A one-dimensional cluster ABC with contact forces

The real line holds one particle A of mass 2, one particle B of mass 1 and one particle C of mass 2. H = Σpᵢ²/2mᵢ + Σgᵢⱼδ(xᵢ − xⱼ) over three pairs (ħ = 1), where g(AB) = 1, g(AC) = −1 and g(BC) = −3. Is ABC stable, and where is the bottom E of its spectrum?

Decimal bounds, including those on the margin of stability, are rounded outwards (lower ones down, upper ones up). Percentages come from the printed bounds.

A pair of reduced mass μ has the cusp exp(−κ|x|), with κ = −μg: κ(AB) = −1 × 2/3 = −2/3, κ(AC) = 1 × 1 = 1 and κ(BC) = 3 × 2/3 = 2. So AC is bound at −½ × 1 × 1 = −1/2 and BC is bound at −½ × 2 × 3 = −3.

Hall–Post: the internal kinetic energy is the sum of the pairs' relative ones with weights (mᵢ + mⱼ)/5, and each weight divides that pair's energy. Dropping the AB repulsion leaves E ≥ −(1/2)/(4/5) − 3/(3/5) = −45/8 = −5.6250.

Barta: E is at least the least Hψ/ψ of any positive ψ. The product ψ of the three cusps cancels every δ, and decays in each gap at the rate a = Σκ of the pairs spanning it. With vᵢ = −∂ᵢ ln ψ/mᵢ, the three orderings up to reflection have
ordering | a | v | Hψ/ψ = −Σ½mv² | probability
ABC | 1/3, 3 | −1/6, −8/3, 3/2 | −1/36 − 32/9 − 9/4 = −35/6 | 2/7
ACB | 1/3, 4/3 | −1/6, −1/2, 4/3 | −1/36 − 1/4 − 8/9 = −7/6 | 9/14
BAC | 4/3, 3 | −4/3, −5/6, 3/2 | −8/9 − 25/36 − 9/4 = −23/6 | 1/14
The least value, in ABC, proves E ≥ −35/6 ≥ −5.8334. The probabilities go as 1/Πa, and averaging gives E ≤ −113/42 ≤ −2.6904.

The v need not be a gradient. Squaring ∂ᵢ + mᵢvᵢ proves E ≥ −max Σ½mv² whenever the separation speeds of two neighbours, before and after their exchange, add up to at least −2g: −2 for AB, 2 for AC and 6 for BC. The optimum rounds to this, with v reversed and negated in mirror images.
ordering | v | Σ½mv²
ABC | −0.11, −1.96, 1.1 | 3.1429
ACB | −0.39, −0.72, 2.22 | 3.1347
BAC | −0.81, −0.96, 1.37 | 3.12655
In ABC, for instance, AB has −1.85 − 0.15 = −2 with BAC and BC has 3.06 + 2.94 = 6 with ACB. Hence E ≥ −3.1429.

For an upper bound, let the rate in a gap depend freely on the two groups that it separates: a = 0.12 for A–BC, 2 for B–AC and 2.2 for C–AB.
ordering | probability, rounded to sum to 1 | v | Σ½mv² | contacts Σga
ABC | 0.4630 | −0.06, −2.08, 1.1 | 3.377 | 0.12 − 6.6 = −6.48
ACB | 0.5092 | −0.06, −0.94, 2 | 2.887 | −0.12 − 6 = −6.12
BAC | 0.0278 | −2, −0.1, 1.1 | 3.220 | 2 − 2.2 = −0.2
The unrounded entries give E ≤ −2.9991, and sums of 3, 8 and 24 such functions give −3.0232, −3.0339 and −3.0401 (0.71 s).

Against E ≤ −3.0401, relative gaps are 85% for Hall–Post, 92% for Barta and 3.2% for the unrounded v, whose bound is −3.1373 (10 ms). Dropping the AB repulsion lowers that to −3.582. Uncertified, the optimum's multipliers (and the trial state) give probability 0.435 (0.491) to ACB, 0.442 (0.435) to ABC and 0.123 (0.074) to BAC, while ⟨δ⟩ is 0.20 (0.23) for AB, 0.68 (0.39) for AC and 1.93 (1.97) for BC.

Thresholds are −3 for A + BC, −1/2 for B + AC and 0 for C + AB. So ABC is stable, by at least 0.0401 and at most 0.1373, against A + BC.